Slicing a planar region

A particle is confined by hard walls to |x| < 1 and |y| < w/2, where w = 1/2 + x/2 − x³/6. Enclose the lowest eigenvalue E₀ of −∇².

Bounds are rounded outwards (lower ones down, upper ones up), and the constants 5.78 and 49/5 are rounded down. Gaps and percentages come from the rounded numbers as printed.

As
  5/6 − w = 1/3 − x/2 + x³/6 = (1 − x)²(1/3 + x/6) ≥ 0
the region fits in a rectangle, and E₀ ≥ π²(1/4 + 36/25) = 169π²/100 > 16.67. The region's area is 1, so by Faber–Krahn, with the unit disc's level above 5.78, E₀ ≥ 5.78π = 289π/50 > 18.15.

Each vertical slice costs at least π²/w², and π² > 49/5. So for any f(x) > 0, E₀ ≥ inf U with U = 49/(5w²) − f″/f.

f = (1 − x)^(3/4) (1 + x)^(3/4) has −f″/f = −3(x² − 2)/(4(1 + x)²(x − 1)²), and
  (1 − x)²(1 + x)²(3 + 3x − x³)²(U − 19) = 1953/10 − 315x − 10557x²/20 + 1551x³/2 + 12441x⁴/20 − 1131x⁵/2 − 412x⁶ + 114x⁷ + 605x⁸/4 − 19x¹⁰ = (1 + x)[(1 + x)[(x − 2/3)²[(1 − x)[(1 + x)[19x²(x − 1/3)² + (1 − x)(16921/108 + 3697x/36) + 7145/324] + 6137/27] + 199577/7290] + (11209/26244 + 3073x/10935)] + 3/2] + 3/4 ≥ 0
so E₀ ≥ 19.

f = (1 − x²)e^(x/3) has −f″/f = −(17 + 12x + x²)/(9(1 + x)(x − 1)), and
  (1 − x)(1 + x)(3 + 3x − x³)²(U − 62/3) = 919/5 − 326x − 1554x²/5 + 1496x³/3 + 875x⁴/3 − 398x⁵/3 − 1291x⁶/9 + 4x⁷/3 + 187x⁸/9 = (1 + x)[(x − 2/3)²[(1 + x)[(1 − x)[(1 + x)[(1 + x)(899/27 − 187x/9) + 1502/27] + 18982/243] + 14198/729] + 45430/243] + 64(x − 1/2)² + (37589/32805 − 29959x/32805)] + 2/3 ≥ 0
so E₀ ≥ 62/3 > 20.66.

The state g(x)√(2/w) cos(πy/w) has the energy ∫[g′² + π²g²/w² + (π²/12 + 1/4)g²w′²/w²] and the squared norm ∫g², if g(±1) = 0. For g = 2(1 + x)³(1 − x)w = 1 + 3x + 2x² − 7x³/3 − 11x⁴/3 − x⁵ + 2x⁶/3 + x⁷/3,
  ∫g′² = 18 − 52/3 − 118/3 + 5960/63 − 250/9 − 4/3 + 98/117 = 7552/273
  ∫g²/w² = 8 + 32/3 − 16 + 32/7 + 8/9 = 512/63
  ∫g²w′²/w² = 2 + 4/3 − 34/5 + 8 − 34/9 + 4/11 + 2/13 = 8192/6435
  ∫g² = 2 + 26/3 − 104/15 − 250/63 + 410/81 − 98/99 − 4/117 + 2/135 = 1547648/405405
so E₀ ≤ [7552/273 + 2048/6435 + π²(512/63 + 2048/19305)]/(1547648/405405) < 28.62.

So 20.66 ≤ E₀ ≤ 28.62, a gap of 28% of E₀ itself. Numerically (uncertified) E₀ ≈ 27.958. On the same scale the lower bounds 16.67, 18.15, 19.00 and 20.66 miss it by 40%, 35%, 32% and 26%, and the upper by 2.4%.